Bounding an observable with 2-RDM conditions: 5 electrons in 7 orbitals of the radical [NH]OO with its O3–H5 bond stretched to 1.90 Å

The radical H₂NO₂ (SMILES [NH]OO, with its heavy atoms numbered from the left), with its O3–H5 bond stretched from 0.97 to 1.90 Å. It lies in the xy plane. Bond lengths in Å: N–O2 1.28. We keep 5 electrons in 7 localized ROHF/cc-pVDZ orbitals of the doublet, and freeze the other 20. Filled in the mean field: 1 = pz(O3), 2 = σ(O3–H5). Half filled: 3 = πz*(N–O2). Empty: 4 = σ*(O3–H5), 5 = outer pz(O3), 6 = outer p(O3), 7 = outer d(O3). Outer orbitals lie beyond the valence shells.

H = Σ h_pq E_pq + ½ Σ (pq|rs)(E_pq E_rs − δ_qr E_ps), where E_pq = a_p†a_q + b_p†b_q, and a and b annihilate up and down electrons. Our bounds are for this finite model, defined by these rounded integrals, with h_pq = h_qp, (pq|rs) = (qp|rs) = (rs|pq) and all others zero. Repulsion integrals under 10 were replaced by their mean field. All energies are in millihartree.
h11 = −2635, h22 = −2315, h33 = −1299, h44 = −1859, h55 = −1119, h66 = −1090, h77 = 165, h13 = −58, h15 = 436, h17 = 54, h24 = −545, h26 = −298, h35 = 51, h37 = −4, h46 = −377, h57 = 40
(11|11) = 799, (11|22) = 543, (11|33) = 236, (11|44) = 441, (11|55) = 652, (11|66) = 585, (11|77) = 760, (22|22) = 545, (22|33) = 200, (22|44) = 498, (22|55) = 468, (22|66) = 522, (22|77) = 574, (33|33) = 621, (33|44) = 180, (33|55) = 225, (33|66) = 223, (33|77) = 236, (44|44) = 540, (44|55) = 390, (44|66) = 445, (44|77) = 462, (55|55) = 575, (55|66) = 511, (55|77) = 606, (66|66) = 557, (66|77) = 592, (77|77) = 821
(12|12) = 28, (14|14) = 17, (15|15) = 154, (16|16) = 17, (17|17) = 115, (24|24) = 196, (25|25) = 13, (26|26) = 91, (27|27) = 69, (46|46) = 87, (47|47) = 44, (56|56) = 27, (57|57) = 20, (67|67) = 19
(11|13) = 38, (11|15) = −213, (11|24) = 216, (11|26) = 115, (11|35) = −21, (11|46) = 156, (22|13) = 22, (22|15) = −112, (22|17) = −44, (22|24) = 92, (22|26) = 69, (22|35) = −12, (22|46) = 101, (33|13) = −25, (33|17) = 13, (33|24) = 42, (33|46) = 12, (44|13) = 17, (44|15) = −84, (44|17) = −29, (44|24) = −19, (44|26) = 66, (44|46) = 48, (55|13) = 28, (55|15) = −148, (55|24) = 160, (55|26) = 81, (55|35) = −15, (55|46) = 119, (66|13) = 24, (66|15) = −138, (66|17) = −22, (66|24) = 154, (66|26) = 89, (66|35) = −13, (66|46) = 130, (77|13) = 35, (77|15) = −176, (77|24) = 228, (77|26) = 103, (77|35) = −17, (77|46) = 150
(12|14) = 21, (12|27) = −22, (12|47) = −15, (12|56) = −24, (13|15) = −15, (13|24) = 12, (13|46) = 10, (14|27) = −13, (14|56) = −17, (15|24) = −88, (15|26) = −86, (15|35) = 12, (15|46) = −83, (16|25) = −14, (16|45) = −10, (17|46) = −12, (17|57) = −28, (24|26) = 64, (24|46) = 102, (24|57) = 10, (26|46) = 65, (27|45) = 10, (27|47) = 54, (27|56) = 15, (27|67) = 20, (47|56) = 10, (47|67) = 18

We want two-sided bounds on A = E53, the one-electron density matrix element between πz*(N–O2) and outer pz(O3), in the lowest doublet. Which conditions matter for it? The variational 2-RDM (two-electron reduced density matrix) lower bound, or bootstrap, is a semidefinite program. Its unknowns are the one- and two-body moments (expectation values), and it minimizes ⟨H⟩ under conditions that the true state meets. The moments that it finds, the minimizer, need not be those of any state. They can be taken real, and averaged over spin rotations and the changes of orbitals' signs that leave H unchanged. For an open shell, averaging over rotations makes the program smaller but the bound weaker. We start with the sum rules ⟨N⟩ = 5, ⟨E_pq N⟩ = 5⟨E_pq⟩ and ⟨S²⟩ = ¾, and with ⟨O†O⟩ ≥ 0 for every O that removes two electrons (the P condition), adds two (Q) or moves one (G). To bound A, we minimize ⟨A⟩ or ⟨−A⟩ instead, with the ceiling ⟨H⟩ ≤ −6974.57, which is just above the energy of multireference CISD (up to two electrons moved from 2210000 or 2012000). We build several such CI states with the help of the exact eigenvector, and pick one with a small error. At each step we try further conditions, going on to larger ones, up to a limit, if none gains much. We shortlist them by their results, and from that list keep the cheapest that narrows the range at least two thirds as much as the best. Tables also give the gain in the energy bound.

For orbital 1, say, α1 = a1†a1, β1 = b1†b1, α1′ = 1 − α1, n1 = E11, m1 = 2 − n1, S1 is its spin, and s1 and d1 project on single and double occupation. A configuration lists the number of electrons in each orbital. We compare with a trial state, here the lowest doublet eigenvector, at −6974.927. Its main configurations, with their weights rounded down, are 2210000 85.6%, 2012000 11.8%, 2111000 1.1%, 1111100 0.28%, 0210200 0.25%, 2110010 0.22%. Numbers are computed in floating point unless they are called proved. Proved bounds are rounded outwards. Unproved energies and gains can be off by 1 in their last digit, as we round them so that they add up. Working uses the printed numbers, an expectation value given without working uses the unrounded moments, and a 0 may be a small number rounded.

The trial state has ⟨A⟩ = −0.0029. Adding λA to H, made Hermitian, would change its energy by λ⟨A⟩ − ½χλ² to second order, with χ = 0.369 per hartree. So actual states with a small extra energy g can shift ⟨A⟩ by about √(2χg). P, Q and G bound the energy by −6980.301, which is g = 5.731 below the ceiling, and that suggests a range of ±0.0650. Diagonalizing H + λA for all λ shows that actual doublet states within that g shift it by −0.0649 and +0.0649 at most.

Step 1. The range is −0.0712 to 0.0599, a width of 0.1311. We always look at the end that is further from the trial state's value. Here that is the lower end, the minimizer of ⟨A⟩. We show a few of the moments, rounded, in units of 10⁻⁴. We mostly pick ones that differ a lot from the trial state's, or that A or a test below depends on.
moment | meaning | trial state | minimizer
d7 | outer d(O3) doubly occupied | 4 | 7
m1 | holes in pz(O3) | 130 | 576
m2n4 | holes in σ(O3–H5) times electrons in σ*(O3–H5) | 4951 | 5042
S1·S3 | spin correlation of pz(O3) and πz*(N–O2) | 0 | −380
E42 | an electron from σ(O3–H5) to σ*(O3–H5) | −923 | −689
E53 | an electron from πz*(N–O2) to outer pz(O3) | −29 | −712
E53m3 | an electron from πz*(N–O2) to outer pz(O3), times holes in πz*(N–O2) | −20 | −706
Against the trial state, the minimizer changes the terms of H that move no electrons by +20.94. Among the others, it saves most on moving an electron from σ(O3–H5) to σ*(O3–H5) (−7.79), then an electron from pz(O3) to πz*(N–O2) (−2.59).

In the first two steps we search separately for broken equations ⟨[H, E_pq]⟩ = 0, and may reserve a numbered test for one of them, even if other kinds of test promise more. To find the other numbered tests, we scan thousands of simple inequalities at the minimizer, and pick a few that it breaks, favouring short ones with a large estimated gain.

(1) An eigenstate's energy doesn't change to first order when πz*(N–O2) is rotated into outer pz(O3), so ⟨[H, E53]⟩ = 0. We write out the commutator's largest terms, with the moments as plain numbers, and add the others last.
⟨[H, E53]⟩ = ⟨985 E53 + 396 E53m3 − 268 E53m2 + 210 E53n4 − 88 E31E42 − 416 E53m1 + 12 m2 + …⟩ = 985(−0.0712) + 396(−0.0706) − 268(−0.052) + 210(−0.0636) − 88(−0.0844) − 416(−0.0117) + 12(0.2642) + (−2.96) ≈ −85, which is impossible.

(2) The spin of σ(O3–H5) can couple to outer d(O3) only while that holds one electron, and S2·S7 is −¾ in a singlet and ¼ in a triplet. So S2·S7 ≥ −¾ s7.
⟨¾ s7 + S2·S7⟩ = ¾(0) + (−3) = −3, which is impossible. The trial state gives 0.2.

(3) X = α4 + α6 − α2′ takes integer values, so X(X − 1) ≥ 0.
⟨½X(X − 1)⟩ = ⟨α2′ − α2′α4 − α2′α6 + α4α6⟩ = 1321 − 1302 − 42 + 3 = −20, which is impossible. The trial state gives 1.4.

Erdahl's T1 condition is ⟨O†O + OO†⟩ ≥ 0 for any sum O of products of three annihilators. The three-body terms cancel. Braces limit O to some orbitals. Three sets in braces give the orbitals for each of O's three factors. Doublet or quartet limits O to that spin. We can ask that a few orbitals have a positive reduced density matrix, with only the electron numbers and spins that the other orbitals can complete. Its higher moments are new unknowns, shared with any other condition on those orbitals. The Brillouin conditions are ⟨[H, E_pq]⟩ = 0, which holds in any eigenstate.
A condition's cost is its number of Lagrange multipliers: one for an equation or inequality, and r(r + 1)/2 for each spin block with r rows, which makes 3724 for P, Q and G.
To search for good orbitals for a type of condition, we estimate the gains of many choices for the end that we look at, solve with up to three of the most promising, and list the best for that end. Other candidates may just take the orbitals of a numbered test. In all we solve with 14 conditions, and list 8.
condition | cost | energy gain | least ⟨A⟩ | greatest ⟨A⟩ | width
(3) alone | 1 | 0.234 | −0.0695 | 0.0589 | 0.1284
(1) alone | 1 | 0.000 | −0.0263 | 0.0146 | 0.0409
(2) alone | 1 | 0.127 | −0.0704 | 0.0593 | 0.1297
Brillouin conditions | 21 | 0.000 | −0.0259 | 0.0126 | 0.0385
(2) for every choice of orbitals | 42 | 0.255 | −0.0698 | 0.0586 | 0.1284
density matrix of {1,3,5} | 104 | 0.832 | −0.0649 | 0.0558 | 0.1207
quartet T1 on {1,2,3,4,5,6} | 210 | 0.497 | −0.0678 | 0.0576 | 0.1254
T1 on {1,4}{2,3}{2,3,4,5,6} | 543 | 0.568 | −0.0673 | 0.0572 | 0.1245
The Brillouin conditions close 0% of the energy gap, but 71% of the range. We keep (1) alone.

Step 2. We look at the lower end, the minimizer of ⟨A⟩.
moment | meaning | trial state | minimizer
m1 | holes in pz(O3) | 130 | 1626
S1·S3 | spin correlation of pz(O3) and πz*(N–O2) | 0 | −1062
S3·S5 | spin correlation of πz*(N–O2) and outer pz(O3) | 0 | −92
E42 | an electron from σ(O3–H5) to σ*(O3–H5) | −923 | −158
E53 | an electron from πz*(N–O2) to outer pz(O3) | −29 | −263

(4) X = α3 + α5 − α1′ takes integer values, so X(X − 1) ≥ 0.
⟨½X(X − 1)⟩ = ⟨α1′ − α1′α3 − α1′α5 + α3α5⟩ = 813 − 806 − 81 + 3 = −71, which is impossible. The trial state gives 3.8.

(5) The spin of outer pz(O3) can't pair fully with pz(O3) and πz*(N–O2) at once. They have spin j ≤ 1, and its product with a spin ½ is at least −(j + 1)/2. So S5·(S1 + S3) ≥ −s5.
⟨s5 + S1·S5 + S3·S5⟩ = 66 + (−39) + (−92) = −65, which is impossible. The trial state gives 14.6.

T2 is like T1, but for products of a creator followed by two annihilators.
We solve with 11 conditions, and list 7.
condition | cost | energy gain | least ⟨A⟩ | greatest ⟨A⟩ | width
(4) alone | 1 | 0.215 | −0.0250 | 0.0139 | 0.0389
(5) alone | 1 | 0.010 | −0.0257 | 0.0141 | 0.0398
Brillouin conditions | 21 | 0.000 | −0.0259 | 0.0126 | 0.0385
density matrix of {1,3,5} | 104 | 0.832 | −0.0209 | 0.0106 | 0.0315
T2 on {1,5}†{1,3}{3,5} | 126 | 0.199 | −0.0253 | 0.0132 | 0.0385
doublet T2 on {1,2,3,4,5}†{3}{1,2,3,4} | 630 | 0.110 | −0.0259 | 0.0141 | 0.0400
density matrix of {1,3,5,6} | 847 | 1.144 | −0.0200 | 0.0100 | 0.0300
The Brillouin conditions close 0% of the energy gap, and 6% of the range. We keep the density matrix of {1,3,5}.

Step 3. We look at the lower end, the minimizer of ⟨A⟩.
moment | meaning | trial state | minimizer
d7 | outer d(O3) doubly occupied | 4 | 8
S1·S3 | spin correlation of pz(O3) and πz*(N–O2) | 0 | −758
S2·S3 | spin correlation of σ(O3–H5) and πz*(N–O2) | 0 | 156
E42 | an electron from σ(O3–H5) to σ*(O3–H5) | −923 | −371
E53 | an electron from πz*(N–O2) to outer pz(O3) | −29 | −209

(6) W = 3 S2·S7 + S4·S7 vanishes unless outer d(O3) has an unpaired electron. If only orbital 2 has one too, W ≥ −9/4, and if only 4 has, W ≥ −¾. If both have, W is 1 in the quartet and −1 ± ½√7 in the doublets. So, rounding down, W ≥ −(19/8) s7.
⟨(19/8) s7 + 3 S2·S7 + S4·S7⟩ = (19/8)(0) + 3(−4) + (−4) = −16, which is impossible. The trial state gives 0.4.

(7) Let T = S1 + S3 + S5, the spin of pz(O3), πz*(N–O2) and outer pz(O3), and R = S − T. They must couple to spin ½, so T·S = ½(S² + T² − R²) is 0 if T² = 0, and otherwise has these ranges: T² = ¾, −¼ to ¾; T² = 2, −½ to 1; T² = 15/4, −¾ to 5/4. So T² − T·S ≥ 0.
⟨T·R⟩ = ⟨S1·S2 + S1·S4 + S1·S6 + S1·S7 + S2·S3 + S3·S4 + S3·S6 + S3·S7 + S2·S5 + S4·S5 + S5·S6 + S5·S7⟩ = −28 + 70 + 9 + 0 + 156 + (−103) + (−13) + (−1) + 10 + (−4) + (−15) + 0 = 81
With T·S = T² + T·R, ⟨T² − T·S⟩ = ⟨−T·R⟩ = −81, which is impossible. The trial state gives 3.1.

A triangle inequality says that the probabilities of an occupation pattern on three spin orbitals and of its opposite have a nonnegative sum.
We solve with 24 conditions, and list 10. From a long list like this one we also drop some at random, but never the best of all for that end.
condition | cost | energy gain | least ⟨A⟩ | greatest ⟨A⟩ | width
(7) alone | 1 | 0.028 | −0.0205 | 0.0106 | 0.0311
Brillouin conditions | 21 | 0.000 | −0.0204 | 0.0097 | 0.0301
(7) for every choice of orbitals | 35 | 0.028 | −0.0205 | 0.0106 | 0.0311
density matrix of {2,4,7} | 104 | 0.207 | −0.0201 | 0.0104 | 0.0305
density matrices of {1,2,4}, {1,2,7}, {2,4,6} and {2,4,7} | 416 | 0.763 | −0.0185 | 0.0093 | 0.0278
all triangle inequalities | 728 | 0.198 | −0.0200 | 0.0102 | 0.0302
density matrix of {2,4,6,7} | 847 | 0.506 | −0.0188 | 0.0097 | 0.0285
density matrices of {1,2,4,7} and {2,4,6,7} | 1694 | 1.106 | −0.0177 | 0.0087 | 0.0264
T1 on {1,2,3,4,5,6} | 2695 | 0.767 | −0.0184 | 0.0094 | 0.0278
all of T1 | 6958 | 1.083 | −0.0177 | 0.0089 | 0.0266
We keep the density matrices of {1,2,4}, {1,2,7}, {2,4,6} and {2,4,7}.

Step 4. We look at the lower end, the minimizer of ⟨A⟩.
moment | meaning | trial state | minimizer
m1 | holes in pz(O3) | 130 | 748
S1·S3 | spin correlation of pz(O3) and πz*(N–O2) | 0 | −431
S2·S3 | spin correlation of σ(O3–H5) and πz*(N–O2) | 0 | 260
E42 | an electron from σ(O3–H5) to σ*(O3–H5) | −923 | −561
E53 | an electron from πz*(N–O2) to outer pz(O3) | −29 | −185

T2′ extends T2 by letting each of its two squares add its own single annihilators, on any of the same orbitals, to O.
(8) This tests the spins and occupations of σ(O3–H5) and πz*(N–O2) with the T2′ operators u = b2†a2b3, v = α2′a3 and w = β2′a3, writing (u,v) for ⟨u†v + vu†⟩.
(u,u) = ⟨α2β2′β3 + α2′β2β3′⟩ = ⟨α2′ − α2′β2′ − α2′β3 + β2′β3⟩ = 1363 − 1197 − 762 + 589 = −7, which is already impossible
(v,v) = ⟨α2′α3 + α2′α3′⟩ = ⟨α2′⟩ = 1363
(w,w) = ⟨β2′α3 + β2′α3′⟩ = ⟨β2′⟩ = 1363
(u,v) = ⟨−a2†b3†b2a3⟩ = 173
(u,w) = ⟨a2†b3†b2a3⟩ = −173
(v,w) = ⟨α2′β2′⟩ = 1197
For O = 2u − v + w, (O,O) = 4(−7) + 1363 + 1363 − 4(173) + 4(−173) − 2(1197) = −1080, which is impossible. The trial state gives 571.

We solve with 24 conditions, and list 10.
condition | cost | energy gain | least ⟨A⟩ | greatest ⟨A⟩ | width
(8) with any coefficients | 6 | 0.000 | −0.0185 | 0.0093 | 0.0278
Brillouin conditions | 21 | 0.043 | −0.0181 | 0.0084 | 0.0265
(8) for every choice of orbitals | 42 | 0.000 | −0.0185 | 0.0093 | 0.0278
all triangle inequalities | 728 | 0.024 | −0.0185 | 0.0091 | 0.0276
T2′ on {2,4,5,6,7}†{1,2,4}{1,2,4} | 1773 | 1.223 | −0.0162 | 0.0083 | 0.0245
T1 on {1,2,3,4,5,6} | 2695 | 0.729 | −0.0168 | 0.0082 | 0.0250
T1 on {1,2,3,4}{1,2,3,4,5}{1,2,3,4,6,7} | 4035 | 0.709 | −0.0171 | 0.0083 | 0.0254
all of T1 | 6958 | 0.969 | −0.0163 | 0.0079 | 0.0242
T2 on {1,2,4,5,6} | 9150 | 0.792 | −0.0175 | 0.0082 | 0.0257
T2′ on {1,2,4,5,6} | 10455 | 1.535 | −0.0155 | 0.0073 | 0.0228
We keep all of T1.

Step 5. We look at the lower end, the minimizer of ⟨A⟩. The unit is now 10⁻⁵.
moment | meaning | trial state | minimizer
d7 | outer d(O3) doubly occupied | 44 | 66
m1 | holes in pz(O3) | 1299 | 6673
S1·S3 | spin correlation of pz(O3) and πz*(N–O2) | 1 | −3588
E42 | an electron from σ(O3–H5) to σ*(O3–H5) | −9229 | −6278
E53 | an electron from πz*(N–O2) to outer pz(O3) | −288 | −1635

(9) This tests the amplitude for moving two electrons from pz(O3) and σ*(O3–H5) to σ(O3–H5) and outer d(O3) with the T2 operators u = b7†b4a7, v = b7†b5a6 and w = a1†a2a7.
(u,u) = ⟨β4α7β7′ + β4′α7′β7⟩ = ⟨β7 + β4α7 − β4β7 − α7β7⟩ = 70 + 26 − 24 − 66 = 6
(v,v) = ⟨β5α6β7′ + β5′α6′β7⟩ = ⟨β7 + β5α6 − β5β7 − α6β7⟩ = 70 + 163 − 4 − 6 = 223
(w,w) = ⟨α1′α2α7 + α1α2′α7′⟩ = ⟨α2′ − α1′α2′ + α1′α7 − α2′α7⟩ = 13467 − 579 + 62 − 37 = 12913
(u,v) = ⟨a7†b4†b5a6⟩ = 35
(u,w) = ⟨a2†b7†b4a1⟩ = 377
(v,w) = 0
For O = 20u − 3v − w, (O,O) = 400(6) + 9(223) + 12913 − 120(35) − 40(377) + 6(0) = −1960, which is impossible. The trial state gives 6547.

The stability condition is ⟨[O†, [H, O]]⟩ ≥ 0 for every combination O of the E_pq, which keeps N and S and so can't lower the energy.
We solve with 21 conditions, and list 10.
condition | cost | energy gain | least ⟨A⟩ | greatest ⟨A⟩ | width
(9) alone | 1 | 0.000 | −0.0163 | 0.0079 | 0.0242
Brillouin conditions | 21 | 0.037 | −0.0159 | 0.0072 | 0.0231
quartet T2 on {1,2,4,7} | 300 | 0.059 | −0.0161 | 0.0077 | 0.0238
density matrix of {1,3,5,6} | 847 | 0.249 | −0.0155 | 0.0072 | 0.0227
T1 on {1,2,3,4,5} | 875 | 0.000 | −0.0163 | 0.0079 | 0.0242
stability condition | 1225 | 0.000 | −0.0163 | 0.0079 | 0.0242
T2′ on {2,3,4,5,6}†{1,2}{1,2,4} | 1498 | 1.030 | −0.0139 | 0.0064 | 0.0203
density matrices of {1,2,4,7} and {1,3,5,6} | 1694 | 0.564 | −0.0147 | 0.0067 | 0.0214
quartet T2 | 10878 | 0.779 | −0.0141 | 0.0065 | 0.0206
T2′ on {3,4,5,6,7}†{1,2,4}{1,2,3,5,7} | 12270 | 1.682 | −0.0112 | 0.0037 | 0.0149
We keep T2′ on {3,4,5,6,7}†{1,2,4}{1,2,3,5,7}.

In one more step we solve with 16 conditions, but the one that we would keep narrows the range by only 3%. We stop without it.

For comparison, we add whole conditions to P, Q and G in place of ours.
condition | cost | energy gap | width | width with the Brillouin conditions too
all of T1 | 6958 | 3.573 | 0.1086 | 0.0293
all of T2′ | 74781 | 0.218 | 0.0412 | 0.0084

For the member of the multiplet with Sz = S, which S₊ annihilates, instead of the average over rotations, P, Q and G alone would cost 10675 and leave an energy gap of 3.995.

For the conditions that we kept, the Lagrange multipliers write A and −A as constants plus terms with nonnegative expectation values (sum-of-squares certificates, too long to print). Rounding them and the trial state, checking in exact arithmetic and rounding the result outwards proves −0.0113 ≤ ⟨A⟩ ≤ 0.0038.